An exotic atom with one τ⁻, two p̄ and three K⁻ around a charge 8

One τ⁻, two p̄ and three K⁻, with masses rounded to 11/3, 15/8 and 1, move in the continuum around a fixed point charge, with Coulomb forces alone: H = Σ (pᵢ²/(2mᵢ) − 8/rᵢ) + Σ 1/rᵢⱼ. The p̄ are spin-½ fermions. The K⁻ are bosons. Bound the lowest energy E.

Final and intermediate bounds are rounded outwards (lower ones down, upper ones up). Gaps come from the printed bounds.

1. No repulsion. The 1s orbitals have exponents 88/3, 15 and 8 and energies −352/3, −60 and −32, so E ≥ −352/3 − 2·60 − 3·32 = −1000/3 ≥ −333.4.

2. Pair projections. By Cauchy–Schwarz, 1/rᵢⱼ is at least 1/⟨rᵢⱼ⟩ times the projector on both being in 1s. For 1s exponents a and b, ⟨r⟩ = 3/(2a) + 3/(2b) − (3a² + 7ab + 3b²)/(2(a + b)³). With lengths in units of 1/8:
τ⁻p̄: ⟨r⟩ = 3/(22/3) + 3/(15/4) − (3·(11/3)² + 7·(11/3)·(15/8) + 3·(15/8)²)/(2·(133/24)³) ≤ 0.9183, and 8/0.9183 ≥ 8.71
τ⁻K⁻: ⟨r⟩ = 3/(22/3) + 3/2 − (3·(11/3)² + 7·(11/3) + 3·1²)/(2·(14/3)³) ≤ 1.570, and 8/1.570 ≥ 5.09
p̄p̄: ⟨r⟩ = 35/(16·(15/8)) ≤ 1.167, and 8/1.167 ≥ 6.85
p̄K⁻: ⟨r⟩ = 3/(15/4) + 3/2 − (3·(15/8)² + 7·(15/8) + 3·1²)/(2·(23/8)³) ≤ 1.739, and 8/1.739 ≥ 4.60
K⁻K⁻: ⟨r⟩ = 35/16 ≤ 2.188, and 8/2.188 ≥ 3.65
Leaving 1s costs at least 88 for τ⁻, 45 for p̄ and 24 for K⁻. The projectors commute, so it's enough to list the extra energy by how many of each species stay in 1s:
(1, 2, 3): 2·8.71 + 3·5.09 + 6.85 + 6·4.60 + 3·3.65 = 78.09
(1, 2, 2): 24 + 2·8.71 + 2·5.09 + 6.85 + 4·4.60 + 3.65 = 80.5
(1, 2, 1): 2·24 + 2·8.71 + 5.09 + 6.85 + 2·4.60 = 86.56
(1, 2, 0): 3·24 + 2·8.71 + 6.85 = 96.27
(1, 1, 3): 45 + 8.71 + 3·5.09 + 3·4.60 + 3·3.65 = 93.73
(1, 1, 2): 45 + 24 + 8.71 + 2·5.09 + 2·4.60 + 3.65 = 100.74
(0, 2, 3): 88 + 6.85 + 6·4.60 + 3·3.65 = 133.4
In all other cases the excitations alone cost more than the first row. The least is at (1, 2, 3), so E ≥ −1000/3 + 78.09 = −76573/300 ≥ −255.3.

3. A trial state. The orbital e^(−ar) has ⟨p²⟩ = a² and ⟨1/r⟩ = a, and repels e^(−br) by ab(a² + 3ab + b²)/(a + b)³. Use e^(−29r) for τ⁻, e^(−13r) for p̄ and e^(−5r) for K⁻, with opposite spins for the two p̄.
τ⁻: 29²/(22/3) − 8·29 ≤ −117.3
p̄: 13²/(15/4) − 8·13 ≤ −58.9
K⁻: 5²/2 − 8·5 = −27.5
τ⁻p̄: ⟨1/r⟩ = 29·13·(29² + 3·29·13 + 13²)/42³ ≤ 10.90
τ⁻K⁻: ⟨1/r⟩ = 29·5·(29² + 3·29·5 + 5²)/34³ ≤ 4.80
p̄p̄: ⟨1/r⟩ = 5·13/8 ≤ 8.13
p̄K⁻: ⟨1/r⟩ = 13·5·(13² + 3·13·5 + 5²)/18³ ≤ 4.34
K⁻K⁻: ⟨1/r⟩ = 5·5/8 ≤ 3.13
E ≤ −117.3 − 2·58.9 − 3·27.5 + 2·10.90 + 3·4.80 + 8.13 + 6·4.34 + 3·3.13 ≤ −237.8.

Result: −255.3 ≤ E ≤ −237.8. The gap is 18.3% of the trial energy's rise above step 1, 95.6. The trial orbitals correspond to charges of about 7.91 for τ⁻, 6.93 for p̄ and 5.00 for K⁻.

Second case. One τ⁻, two p̄ and three K⁻, with masses rounded to 11/3, 15/8 and 1, move in the continuum around a fixed point charge, with Coulomb forces alone: H = Σ (pᵢ²/(2mᵢ) − 10/rᵢ) + Σ 1/rᵢⱼ.

1. No repulsion. The 1s orbitals have exponents 110/3, 75/4 and 10 and energies −550/3, −375/4 and −50, so E ≥ −550/3 − 2·(375/4) − 3·50 = −3125/6 ≥ −520.9.

2. Pair projections. With lengths in units of 1/10:
τ⁻p̄: ⟨r⟩ = 3/(22/3) + 3/(15/4) − (3·(11/3)² + 7·(11/3)·(15/8) + 3·(15/8)²)/(2·(133/24)³) ≤ 0.9183, and 10/0.9183 ≥ 10.88
τ⁻K⁻: ⟨r⟩ = 3/(22/3) + 3/2 − (3·(11/3)² + 7·(11/3) + 3·1²)/(2·(14/3)³) ≤ 1.570, and 10/1.570 ≥ 6.36
p̄p̄: ⟨r⟩ = 35/(16·(15/8)) ≤ 1.167, and 10/1.167 ≥ 8.56
p̄K⁻: ⟨r⟩ = 3/(15/4) + 3/2 − (3·(15/8)² + 7·(15/8) + 3·1²)/(2·(23/8)³) ≤ 1.739, and 10/1.739 ≥ 5.75
K⁻K⁻: ⟨r⟩ = 35/16 ≤ 2.188, and 10/2.188 ≥ 4.57
Leaving 1s costs at least 137.5 for τ⁻, 70.3 for p̄ and 37.5 for K⁻.
(1, 2, 3): 2·10.88 + 3·6.36 + 8.56 + 6·5.75 + 3·4.57 = 97.61
(1, 2, 2): 37.5 + 2·10.88 + 2·6.36 + 8.56 + 4·5.75 + 4.57 = 108.11
(1, 2, 1): 2·37.5 + 2·10.88 + 6.36 + 8.56 + 2·5.75 = 123.18
(1, 1, 3): 70.3 + 10.88 + 3·6.36 + 3·5.75 + 3·4.57 = 131.22
(0, 2, 3): 137.5 + 8.56 + 6·5.75 + 3·4.57 = 194.27
In all other cases the excitations alone cost more than the first row. The least is at (1, 2, 3), so E ≥ −3125/6 + 97.61 ≥ −423.3.

3. A trial state. Use e^(−36r) for τ⁻, e^(−16r) for p̄ and e^(−7r) for K⁻, with opposite spins for the two p̄.
τ⁻: 36²/(22/3) − 10·36 ≤ −183.2
p̄: 16²/(15/4) − 10·16 ≤ −91.7
K⁻: 7²/2 − 10·7 = −45.5
τ⁻p̄: ⟨1/r⟩ = 36·16·(36² + 3·36·16 + 16²)/52³ ≤ 13.44
τ⁻K⁻: ⟨1/r⟩ = 36·7·(36² + 3·36·7 + 7²)/43³ ≤ 6.66
p̄p̄: ⟨1/r⟩ = 5·16/8 = 10
p̄K⁻: ⟨1/r⟩ = 16·7·(16² + 3·16·7 + 7²)/23³ ≤ 5.91
K⁻K⁻: ⟨1/r⟩ = 5·7/8 ≤ 4.38
E ≤ −183.2 − 2·91.7 − 3·45.5 + 2·13.44 + 3·6.66 + 10 + 6·5.91 + 3·4.38 ≤ −397.6.

Result: −423.3 ≤ E ≤ −397.6. The gap is 20.8% of the trial energy's rise above step 1, 123.3. The trial orbitals correspond to charges of about 9.82 for τ⁻, 8.53 for p̄ and 7.00 for K⁻.

Third case. One τ⁻, two p̄ and three K⁻, with masses rounded to 11/3, 15/8 and 1, move in the continuum around a fixed point charge, with Coulomb forces alone: H = Σ (pᵢ²/(2mᵢ) − 12/rᵢ) + Σ 1/rᵢⱼ.

1. No repulsion. The 1s orbitals have exponents 44, 45/2 and 12 and energies −264, −135 and −72, so E ≥ −264 − 2·135 − 3·72 = −750.

2. Pair projections. With lengths in units of 1/12:
τ⁻p̄: ⟨r⟩ = 3/(22/3) + 3/(15/4) − (3·(11/3)² + 7·(11/3)·(15/8) + 3·(15/8)²)/(2·(133/24)³) ≤ 0.9183, and 12/0.9183 ≥ 13.06
τ⁻K⁻: ⟨r⟩ = 3/(22/3) + 3/2 − (3·(11/3)² + 7·(11/3) + 3·1²)/(2·(14/3)³) ≤ 1.570, and 12/1.570 ≥ 7.64
p̄p̄: ⟨r⟩ = 35/(16·(15/8)) ≤ 1.167, and 12/1.167 ≥ 10.28
p̄K⁻: ⟨r⟩ = 3/(15/4) + 3/2 − (3·(15/8)² + 7·(15/8) + 3·1²)/(2·(23/8)³) ≤ 1.739, and 12/1.739 ≥ 6.90
K⁻K⁻: ⟨r⟩ = 35/16 ≤ 2.188, and 12/2.188 ≥ 5.48
Leaving 1s costs at least 198 for τ⁻, 101.2 for p̄ and 54 for K⁻.
(1, 2, 3): 2·13.06 + 3·7.64 + 10.28 + 6·6.90 + 3·5.48 = 117.16
(1, 2, 2): 54 + 2·13.06 + 2·7.64 + 10.28 + 4·6.90 + 5.48 = 138.76
(1, 2, 1): 2·54 + 2·13.06 + 7.64 + 10.28 + 2·6.90 = 165.84
(1, 1, 3): 101.2 + 13.06 + 3·7.64 + 3·6.90 + 3·5.48 = 174.32
(0, 2, 3): 198 + 10.28 + 6·6.90 + 3·5.48 = 266.12
In all other cases the excitations alone cost more than the first row. The least is at (1, 2, 3), so E ≥ −750 + 117.16 ≥ −632.9.

3. A trial state. Use e^(−43r) for τ⁻, e^(−20r) for p̄ and e^(−9r) for K⁻, with opposite spins for the two p̄.
τ⁻: 43²/(22/3) − 12·43 ≤ −263.8
p̄: 20²/(15/4) − 12·20 ≤ −133.3
K⁻: 9²/2 − 12·9 = −67.5
τ⁻p̄: ⟨1/r⟩ = 43·20·(43² + 3·43·20 + 20²)/63³ ≤ 16.61
τ⁻K⁻: ⟨1/r⟩ = 43·9·(43² + 3·43·9 + 9²)/52³ ≤ 8.51
p̄p̄: ⟨1/r⟩ = 5·20/8 = 12.5
p̄K⁻: ⟨1/r⟩ = 20·9·(20² + 3·20·9 + 9²)/29³ ≤ 7.54
K⁻K⁻: ⟨1/r⟩ = 5·9/8 ≤ 5.63
E ≤ −263.8 − 2·133.3 − 3·67.5 + 2·16.61 + 3·8.51 + 12.5 + 6·7.54 + 3·5.63 ≤ −599.5.

Result: −632.9 ≤ E ≤ −599.5. The gap is 22.2% of the trial energy's rise above step 1, 150.5. The trial orbitals correspond to charges of about 11.7 for τ⁻, 10.7 for p̄ and 9.00 for K⁻.